Squares of differential operators for a quartic dispersion

(a) On the line, with p = −i d/dx, let H = p⁴ + (1/2)px²p + 4p² + x⁴. Enclose E₀, the infimum of ⟨H⟩.
(b) As in (a), with H = p⁴ + (1/2)px²p + 4p² + 2x⁴.
(c) As in (a), with H = p⁴ + (1/2)px²p + 4p² + 4x⁴.

Bounds are rounded outwards (lower ones down, upper ones up). Gaps and percentages come from the rounded numbers as printed.

(a) H is real, so take ψ real. Products are reduced by parts: ∫fψψ′ = −½∫f′ψ², ∫fψ′ψ″ = −½∫f′ψ′² and ∫fψψ″ = ∫(½f″ψ² − fψ′²).

The squares
  ‖ψ″ − (1/4)x²ψ + (3/5)ψ‖² = ⟨p⁴ + (1/2)px²p − (6/5)p² + (1/16)x⁴ − (3/10)x² − 7/50⟩
  (15/16)‖x²ψ − (68/75)ψ‖² = ⟨(15/16)x⁴ − (17/10)x² + 289/375⟩
  (26/5)‖ψ′ + (8/13)xψ‖² = ⟨(26/5)p² + (128/65)x² − 16/5⟩
  (2/65)‖xψ‖² = ⟨(2/65)x²⟩
add up to ⟨H − 1927/750⟩, so E₀ ≥ 1927/750 > 2.569.

Mixing xψ′ into the squares does better:
  ‖ψ″ + x²ψ + (79/50)xψ′ + (1/2)ψ‖² = ⟨p⁴ + (1241/2500)px²p − (129/50)p² + x⁴ − (187/50)x² + 73/50⟩
  (9/2500)‖xψ′ − (25/9)ψ‖² = ⟨(9/2500)px²p + 17/450⟩
  (329/50)‖ψ′ + (248/329)xψ‖² = ⟨(329/50)p² + (30752/8225)x² − 124/25⟩
  (19/16450)‖xψ‖² = ⟨(19/16450)x²⟩
These add up to ⟨H − 779/225⟩, so E₀ ≥ 779/225 > 3.462.

The state e^(−3x²/8) has ⟨p⁴⟩ = 27/64, ⟨px²p⟩ = 3/4, ⟨p²⟩ = 3/8 and ⟨x⁴⟩ = 4/3, so E₀ ≤ 27/64 + 3/8 + 3/2 + 4/3 = 697/192 < 3.631.

So 3.462 ≤ E₀ ≤ 3.631, a gap of 5.1% of the height above the least value of H's Weyl symbol (3.32). Numerically (uncertified) E₀ ≈ 3.5664. On the same scale the lower bounds 2.569 and 3.462 miss it by 30% and 3.1%, and the upper by 1.9%.

(b) The squares
  ‖ψ″ − (1/4)x²ψ + (3/4)ψ‖² = ⟨p⁴ + (1/2)px²p − (3/2)p² + (1/16)x⁴ − (3/8)x² + 1/16⟩
  (31/16)‖x²ψ − (21/31)ψ‖² = ⟨(31/16)x⁴ − (21/8)x² + 441/496⟩
  (11/2)‖ψ′ + (8/11)xψ‖² = ⟨(11/2)p² + (32/11)x² − 4⟩
  (1/11)‖xψ‖² = ⟨(1/11)x²⟩
add up to ⟨H − 189/62⟩, so E₀ ≥ 189/62 > 3.048.

Mixing xψ′ into the squares does better:
  ‖ψ″ + (7/5)x²ψ + (9/5)xψ′ + (3/5)ψ‖² = ⟨p⁴ + (11/25)px²p − 3p² + (49/25)x⁴ − (147/25)x² + 52/25⟩
  (1/25)‖x²ψ + xψ′‖² = ⟨(1/25)px²p + (1/25)x⁴ − (3/25)x²⟩
  (1/50)‖xψ′‖² = ⟨(1/50)px²p⟩
  7‖ψ′ + (162/175)xψ‖² = ⟨7p² + (26244/4375)x² − 162/25⟩
  (6/4375)‖xψ‖² = ⟨(6/4375)x²⟩
These add up to ⟨H − 22/5⟩, so E₀ ≥ 22/5 = 4.4.

The state e^(−x²/2) has ⟨p⁴⟩ = 3/4, ⟨px²p⟩ = 3/4, ⟨p²⟩ = 1/2 and ⟨x⁴⟩ = 3/4, so E₀ ≤ 3/4 + 3/8 + 2 + 3/2 = 37/8 = 4.625.

The state (1 + x²/3)e^(−2x²/3) has ⟨p⁴⟩ = 140/249, ⟨px²p⟩ = 273/332, ⟨p²⟩ = 110/249 and ⟨x⁴⟩ = 4833/5312, so E₀ ≤ 140/249 + 273/664 + 440/249 + 4833/2656 = 36335/7968 < 4.561.

So 4.400 ≤ E₀ ≤ 4.561, a gap of 3.8% of the height above the least value of H's Weyl symbol (4.27). Numerically (uncertified) E₀ ≈ 4.5190. On the same scale the lower bounds 3.048 and 4.400 miss it by 34% and 2.8%, and the upper bounds 4.625 and 4.561 by 2.5% and 0.98%.

(c) The squares
  ‖ψ″ − (1/4)x²ψ + (1/2)ψ‖² = ⟨p⁴ + (1/2)px²p − p² + (1/16)x⁴ − (1/4)x² − 1/4⟩
  (63/16)‖x²ψ − (38/63)ψ‖² = ⟨(63/16)x⁴ − (19/4)x² + 361/252⟩
  5‖ψ′ + xψ‖² = ⟨5p² + 5x² − 5⟩
add up to ⟨H − 481/126⟩, so E₀ ≥ 481/126 > 3.817.

Mixing xψ′ into the squares does better:
  ‖ψ″ + 2x²ψ + (53/25)xψ′ + (37/50)ψ‖² = ⟨p⁴ + (309/625)px²p − (18/5)p² + 4x⁴ − (244/25)x² + 7447/2500⟩
  (7/1250)‖xψ′ + 2ψ‖² = ⟨(7/1250)px²p + 7/625⟩
  (38/5)‖ψ′ + (43/38)xψ‖² = ⟨(38/5)p² + (1849/190)x² − 43/5⟩
  (27/950)‖xψ‖² = ⟨(27/950)x²⟩
These add up to ⟨H − 561/100⟩, so E₀ ≥ 561/100 = 5.61.

The state e^(−5x²/8) has ⟨p⁴⟩ = 75/64, ⟨px²p⟩ = 3/4, ⟨p²⟩ = 5/8 and ⟨x⁴⟩ = 12/25, so E₀ ≤ 75/64 + 3/8 + 5/2 + 48/25 = 9547/1600 < 5.967.

The state (1 + x²/3)e^(−5x²/6) has ⟨p⁴⟩ = 1475/1476, ⟨px²p⟩ = 131/164, ⟨p²⟩ = 145/246 and ⟨x⁴⟩ = 423/820, so E₀ ≤ 1475/1476 + 131/328 + 290/123 + 423/205 = 85901/14760 < 5.820.

So 5.610 ≤ E₀ ≤ 5.820, a gap of 3.8% of the height above the least value of H's Weyl symbol (5.53). Numerically (uncertified) E₀ ≈ 5.7844. On the same scale the lower bounds 3.817 and 5.610 miss it by 36% and 3.2%, and the upper bounds 5.967 and 5.820 by 3.3% and 0.64%.